A one-dimensional cluster A₂B₂C with contact forces

The real line holds two bosons A of mass 9, two bosons B of mass 2 and one particle C of mass 9. H = Σpᵢ²/2mᵢ + Σgᵢⱼδ(xᵢ − xⱼ) over ten pairs (ħ = 1), where g(AA) = −3, g(AB) = −4, g(AC) = −2, g(BB) = −4 and g(BC) = −3. Is A₂B₂C stable, and where is the bottom E of its spectrum?

Decimal bounds, including those on the margin of stability, are rounded outwards (lower ones down, upper ones up). Percentages come from the printed bounds.

A pair of reduced mass μ has the cusp exp(−κ|x|), with κ = −μg: κ(AA) = 3 × 9/2 = 27/2, κ(AB) = 4 × 18/11 = 72/11, κ(AC) = 2 × 9/2 = 9, κ(BB) = 4 × 1 = 4 and κ(BC) = 3 × 18/11 = 54/11. So A₂ is bound at −½ × 27/2 × 3 = −81/4, AB is bound at −½ × 72/11 × 4 = −144/11, AC is bound at −½ × 9 × 2 = −9, B₂ is bound at −½ × 4 × 4 = −8 and BC is bound at −½ × 54/11 × 3 = −81/11.

Hall–Post: the internal kinetic energy is the sum of the pairs' relative ones with weights (mᵢ + mⱼ)/31, and each weight divides that pair's energy. That gives E ≥ −(81/4)/(18/31) − 4 × (144/11)/(11/31) − 2 × 9/(18/31) − 8/(4/31) − 2 × (81/11)/(11/31) = −306807/968 ≥ −316.9494.

Barta: E is at least the least Hψ/ψ of any positive ψ. The product ψ of the ten cusps cancels every δ, and decays in each gap at the rate a = Σκ of the pairs spanning it. With vᵢ = −∂ᵢ ln ψ/mᵢ, the 16 orderings up to reflection have
ordering | a | v | Hψ/ψ = −Σ½mv² | probability
AABBC | 783/22, 486/11, 40, 306/11 | −87/22, −21/22, 23/11, 67/11, 34/11 | −76925/484 | 0.0522
AABCB | 783/22, 486/11, 40, 22 | −87/22, −21/22, 23/11, 2, 11 | −105437/484 | 0.0661
AACBB | 783/22, 486/11, 36, 22 | −87/22, −21/22, 10/11, 7, 11 | −120125/484 | 0.0734
ABABC | 783/22, 89/2, 40, 306/11 | −87/22, −49/11, 1/2, 67/11, 34/11 | −7543/44 | 0.0519
ABACB | 783/22, 89/2, 40, 22 | −87/22, −49/11, 1/2, 2, 11 | −10135/44 | 0.0656
ABBAC | 783/22, 89/2, 999/22, 306/11 | −87/22, −49/11, −5/11, 43/22, 34/11 | −72893/484 | 0.0457
ABBCA | 783/22, 89/2, 999/22, 783/22 | −87/22, −49/11, −5/11, 12/11, 87/22 | −80417/484 | 0.0357
ABCAB | 783/22, 89/2, 89/2, 22 | −87/22, −49/11, 0, 5/2, 11 | −10531/44 | 0.0590
ABCBA | 783/22, 89/2, 89/2, 783/22 | −87/22, −49/11, 0, 49/11, 87/22 | −7939/44 | 0.0182
ACABB | 783/22, 999/22, 36, 22 | −87/22, −12/11, 23/22, 7, 11 | −121313/484 | 0.0714
ACBAB | 783/22, 999/22, 89/2, 22 | −87/22, −12/11, 5/11, 5/2, 11 | −108929/484 | 0.0578
BAABC | 22, 89/2, 40, 306/11 | −11, −5/2, 1/2, 67/11, 34/11 | −10135/44 | 0.0839
BAACB | 22, 89/2, 40, 22 | −11, −5/2, 1/2, 2, 11 | −1157/4 | 0.1061
BABAC | 22, 89/2, 999/22, 306/11 | −11, −5/2, −5/11, 43/22, 34/11 | −101405/484 | 0.0739
BACAB | 22, 89/2, 89/2, 22 | −11, −5/2, 0, 5/2, 11 | −1193/4 | 0.0477
BBAAC | 22, 36, 999/22, 306/11 | −11, −7, −23/22, 43/22, 34/11 | −113789/484 | 0.0914
The least value, in BACAB, proves E ≥ −1193/4 = −298.2500. The probabilities go as 1/Πa, halved for ABCBA and BACAB with no separate mirror image, and averaging with their unrounded values gives E ≤ −227.2546.

The v need not be a gradient. Squaring ∂ᵢ + mᵢvᵢ proves E ≥ −max Σ½mv² whenever the separation speeds of two neighbours, before and after their exchange, add up to at least −2g: 6 for AA, 8 for AB, 4 for AC, 8 for BB and 6 for BC. The optimum rounds to this, with v reversed and negated in mirror images.
ordering | v | Σ½mv²
AABBC | −4.57, −1.57, 1.93, 5.93, 4.41 | 231.48035
AABCB | −4.25, −1.25, 2.36, 2.71, 10.23 | 231.58345
AACBB | −3.89, −0.89, 0.95, 6.6, 10.6 | 231.64015
ABABC | −4.87, −4.08, 0.42, 5.59, 4.12 | 231.79915
ABACB | −4.53, −3.64, 0.75, 2.4, 9.87 | 231.4618
ABBAC | −5.16, −4.42, −0.42, 2.41, 3.82 | 231.33025
ABBCA | −5.06, −4.31, −0.31, 1.74, 4.33 | 231.88265
ABCAB | −4.42, −3.53, 0.33, 2.68, 9.91 | 231.39365
ABCBA | −4.72, −3.95, 0, 3.95, 4.72 | 231.7106
ACABB | −3.74, −1.14, 1.02, 6.66, 10.66 | 231.4654
ACBAB | −4.04, −1.45, 0.69, 3.05, 10.3 | 231.3358
BAABC | −10.08, −2.87, 0.13, 5.19, 3.83 | 231.69465
BAACB | −9.64, −2.53, 0.47, 2.09, 9.45 | 231.68665
BABAC | −10.43, −3.17, −0.81, 2.13, 3.54 | 231.4693
BACAB | −9.49, −2.38, 0, 2.38, 9.49 | 231.0998
BBAAC | −10.8, −6.8, −1.16, 1.84, 3.24 | 231.4096
In BAACB, for instance, BA has 7.11 + 0.89 = 8 with ABACB, AA has 2 × 3 = 6, AC has 1.62 + 2.38 = 4 with BACAB and CB has 7.36 − 1.36 = 6 with BAABC. Hence E ≥ −231.88265.

For an upper bound, let the rate in a gap depend freely on the two groups that it separates: a = 38 for A–AB₂C, 20.4 for B–A₂BC, 31.6 for C–A₂B₂, 46.7 for A₂–B₂C, 45.9 for AB–ABC, 47.6 for AC–AB₂, 34.5 for B₂–A₂C and 42.2 for BC–A₂B.
ordering | probability | v | Σ½mv² | contacts Σga
AABBC | 0.0419 | −38/9, −29/30, 2.25, 5.3, 158/45 | 173.1 | −114 − 186.8 − 168.8 − 94.8 = −564.4
AABCB | 0.0649 | −38/9, −29/30, 2.25, 109/45, 10.2 | 219.9 | −114 − 186.8 − 126.6 − 61.2 = −488.6
AACBB | 0.0793 | −38/9, −29/30, 61/45, 7.05, 10.2 | 246.4 | −114 − 93.4 − 103.5 − 81.6 = −392.5
ABABC | 0.0426 | −38/9, −3.95, 37/90, 5.3, 158/45 | 180.2 | −152 − 183.6 − 168.8 − 94.8 = −599.2
ABACB | 0.0660 | −38/9, −3.95, 37/90, 109/45, 10.2 | 227.0 | −152 − 183.6 − 84.4 − 61.2 = −481.2
ABBAC | 0.0378 | −38/9, −3.95, −0.85, 16/9, 158/45 | 166.2 | −152 − 183.6 − 190.4 − 63.2 = −589.2
ABBCA | 0.0314 | −38/9, −3.95, −0.85, 16/15, 38/9 | 181.9 | −152 − 183.6 − 142.8 − 76 = −554.4
ABCAB | 0.0607 | −38/9, −3.95, 0, 17/6, 10.2 | 236.0 | −152 − 137.7 − 91.8 − 81.6 = −463.1
ABCBA | 0.0163 | −38/9, −3.95, 0, 3.95, 38/9 | 191.6 | −152 − 137.7 − 137.7 − 152 = −579.4
ACABB | 0.0778 | −38/9, −16/15, 131/90, 7.05, 10.2 | 248.6 | −76 − 95.2 − 138 − 81.6 = −390.8
ACBAB | 0.0585 | −38/9, −16/15, 0.85, 17/6, 10.2 | 226.2 | −76 − 142.8 − 183.6 − 81.6 = −484
BAABC | 0.0794 | −10.2, −17/6, 37/90, 5.3, 158/45 | 224.5 | −81.6 − 137.7 − 168.8 − 94.8 = −482.9
BAACB | 0.1229 | −10.2, −17/6, 37/90, 109/45, 10.2 | 271.4 | −81.6 − 137.7 − 84.4 − 61.2 = −364.9
BABAC | 0.0704 | −10.2, −17/6, −0.85, 16/9, 158/45 | 210.6 | −81.6 − 183.6 − 190.4 − 63.2 = −518.8
BACAB | 0.0565 | −10.2, −17/6, 0, 17/6, 10.2 | 280.3 | −81.6 − 91.8 − 91.8 − 81.6 = −346.8
BBAAC | 0.0936 | −10.2, −7.05, −131/90, 16/9, 158/45 | 233.0 | −81.6 − 138 − 142.8 − 63.2 = −425.6
The unrounded entries give E ≤ −229.4428, and sums of 3, 8 and 24 such functions, with identical particles told apart and then symmetrized, give −229.6109, −229.9858 and −230.1136 (3.3 s).

Against E ≤ −230.1136, relative gaps are 38% for Hall–Post, 30% for Barta and 0.61% for the unrounded v, whose bound is −231.5177 (40 ms). Uncertified, the optimum's multipliers (and the trial state) give probability 0.140 (0.129) to BAACB, 0.094 (0.093) to BBAAC and 0.084 (0.080) to AACBB, the trial state's three likeliest orderings, while ⟨δ⟩ is 20.45 (20.71) for AA, 13.44 (13.25) for AB, 17.53 (17.87) for AC, 10.38 (10.17) for BB and 12.51 (12.26) for BC.

The same bound on the fragments gives thresholds of at least −135.9632 for C + A₂B₂, at least −121.1951 for B + A₂BC, at least −99.3194 for A + AB₂C, at least −69.9927 for BC + A₂B, at least −57.9204 for B₂ + A₂C, at least −54.7149 for AC + AB₂, at least −53.4503 for AB + ABC and at least −51.1668 for A₂ + B₂C. So A₂B₂C is stable, by at least 94.1504, or about 41% of |E|.